Hydrogen in a spherical cavity with a screening cloud: hypervirial bounds

In atomic units, H = −½∇² − 1/r + 0.3 − 0.004r² acts in the 3D continuum region r < 5, with ψ = 0 at r = 5. The terms after the first two are the potential of a uniform cloud of charge −1 that fills the ball. Use moments of the density to locate E, the second level with ℓ = 0, and its force on the wall at r = R = 5, meaning −∂E/∂R at fixed potential. Levels are counted within that sector.

Bounds, including intermediate ones, are rounded outwards (lower ones down, upper ones up). Gaps come from the printed numbers.

With r = 5x and e = 50E, u = r × (radial function) obeys −u″ + Qu = eu, where Q = −10/x + 15 − 5x². Let ∫u² dx = 1 and w = u′(1)². For g(0) = 0, the commutator with g∂ + ∂g gives ⟨Dg⟩ = g(1)w, where Dg = ½g‴ + 2(e − Q)g′ − Q′g. So
  g = x: w = 2e + 10⟨1/x⟩ − 30 + 20⟨x²⟩
  g = x²: w = 4e⟨x⟩ + 30 − 60⟨x⟩ + 30⟨x³⟩
  g = x³: w = 6e⟨x²⟩ + 3 + 50⟨x⟩ − 90⟨x²⟩ + 40⟨x⁴⟩
  g = x⁴: w = 8e⟨x³⟩ + 12⟨x⟩ + 70⟨x²⟩ − 120⟨x³⟩ + 50⟨x⁵⟩
  g = x⁵: w = 10e⟨x⁴⟩ + 30⟨x²⟩ + 90⟨x³⟩ − 150⟨x⁴⟩ + 60⟨x⁶⟩
  g = x⁶: w = 12e⟨x⁵⟩ + 60⟨x³⟩ + 110⟨x⁴⟩ − 180⟨x⁵⟩ + 70⟨x⁷⟩
  g = x⁷: w = 14e⟨x⁶⟩ + 105⟨x⁴⟩ + 130⟨x⁵⟩ − 210⟨x⁶⟩ + 80⟨x⁸⟩
  g = x⁸: w = 16e⟨x⁷⟩ + 168⟨x⁵⟩ + 150⟨x⁶⟩ − 240⟨x⁷⟩ + 90⟨x⁹⟩
If Dg > 0 inside and g(1) ≤ 0, the two sides have opposite signs, so no level has that e. Dg is linear in e, so checking two energies excludes all between. The windows below are placed knowing the levels, from local-energy bounds.

g = x − 67x² + 566x³ − 2125x⁴ + 4580x⁵ − 6109x⁶ + 5007x⁷ − 2317x⁸ + 464x⁹ has g(1) = 0 and
  x·Dg = e(2x − 268x² + 3396x³ − 17000x⁴ + 45800x⁵ − 73308x⁶ + 70098x⁷ − 37072x⁸ + 8352x⁹) + 10 − 342x + 6820x² − 62270x³ + 298650x⁴ − 810615x⁵ + 1255024x⁶ − 1007292x⁷ + 207330x⁸ + 275280x⁹ − 208530x¹⁰ + 46400x¹¹.
At e = −1 that is 10 − 344x + 7088x² − 65666x³ + 315650x⁴ − 856415x⁵ + 1328332x⁶ − 1077390x⁷ + 244402x⁸ + 266928x⁹ − 208530x¹⁰ + 46400x¹¹, which stays above 0.026 on 0 < x < 1, coming closest near x = 0.51.
At e = 1 that is 10 − 340x + 6552x² − 58874x³ + 281650x⁴ − 764815x⁵ + 1181716x⁶ − 937194x⁷ + 170258x⁸ + 283632x⁹ − 208530x¹⁰ + 46400x¹¹, which stays above 0.95 on 0 < x < 1, coming closest near x = 0.80.
This excludes −1 ≤ e ≤ 1.

g = 5x − 167x² + 1130x³ − 3265x⁴ + 5008x⁵ − 4336x⁶ + 2021x⁷ − 396x⁸ has g(1) = 0 and
  x·Dg = e(10x − 668x² + 6780x³ − 26120x⁴ + 50080x⁵ − 52032x⁶ + 28294x⁷ − 6336x⁸) + 50 − 1770x + 27340x² − 179910x³ + 577350x⁴ − 970755x⁵ + 813432x⁶ − 183330x⁷ − 208480x⁸ + 161680x⁹ − 35640x¹⁰.
At e = 6 that is 50 − 1710x + 23332x² − 139230x³ + 420630x⁴ − 670275x⁵ + 501240x⁶ − 13566x⁷ − 246496x⁸ + 161680x⁹ − 35640x¹⁰, which stays above 0.23 on 0 < x < 1, coming closest near x = 0.37.
At e = 11 that is 50 − 1660x + 19992x² − 105330x³ + 290030x⁴ − 419875x⁵ + 241080x⁶ + 127904x⁷ − 278176x⁸ + 161680x⁹ − 35640x¹⁰, which stays above 1.1 on 0 < x < 1, coming closest near x = 0.69.
This excludes 6 ≤ e ≤ 11.

g = −10x² + 123x³ − 591x⁴ + 1460x⁵ − 2030x⁶ + 1607x⁷ − 677x⁸ + 118x⁹ has g(1) = 0 and
  x·Dg = e(−40x² + 738x³ − 4728x⁴ + 14600x⁵ − 24360x⁶ + 22498x⁷ − 10832x⁸ + 2124x⁹) + 69x − 342x² − 8640x³ + 80220x⁴ − 268645x⁵ + 431024x⁶ − 321684x⁷ + 40440x⁸ + 96700x⁹ − 60930x¹⁰ + 11800x¹¹.
At e = 34 that is 69x − 1702x² + 16452x³ − 80532x⁴ + 227755x⁵ − 397216x⁶ + 443248x⁷ − 327848x⁸ + 168916x⁹ − 60930x¹⁰ + 11800x¹¹, which stays above 0.57x on 0 < x < 1, coming closest near x = 0.73.
At e = 39 that is 69x − 1902x² + 20142x³ − 104172x⁴ + 300755x⁵ − 519016x⁶ + 555738x⁷ − 382008x⁸ + 179536x⁹ − 60930x¹⁰ + 11800x¹¹, which stays above x on 0 < x < 1, coming closest near x = 0.80.
This excludes 34 ≤ e ≤ 39.

Local-energy bounds show that the second level is the only one between e = 11 and 34, with the next Δ ≈ 45.6 higher. For each degree of g, linear programs extend chains of excluded windows inwards from those two values until the steps become small, each aimed part of the way to the known level and checked exactly. On what is left, any g with g(1) = 1 puts w between the extremes of Dg.
degree | new windows | e ≥ | e ≤ | gap/Δ | w ≥ | w ≤ | seconds
4 | 0 | 11 | 34 | 0.50 | – | – | 0.05
6 | 0 | 11 | 34 | 0.50 | – | – | 0.07
8 | 10 | 16 | 29 | 0.29 | 41 | 68 | 0.3
10 | 34 | 19.3 | 21.3 | 0.044 | 47.0 | 51.3 | 0.9
12 | 16 | 19.6 | 21.0 | 0.031 | 47.7 | 50.6 | 0.7
14 | 16 | 19.84 | 20.71 | 0.019 | 48.1 | 50.1 | 0.8
16 | 2 | 19.86 | 20.69 | 0.018 | 48.2 | 50.1 | 0.4
The best of these give 0.397 ≤ E ≤ 0.414, and the force w/(2R³) = w/250 lies between 0.1928 and 0.2004.

The eigenfunction has e ≈ 20.27, ⟨1/x⟩ ≈ 3.138, ⟨x⟩ ≈ 0.5495 and ⟨x²⟩ ≈ 0.3599 (uncertified), so the first relation reads w ≈ 40.54 + 31.38 − 30.00 + 7.20 ≈ 49.1.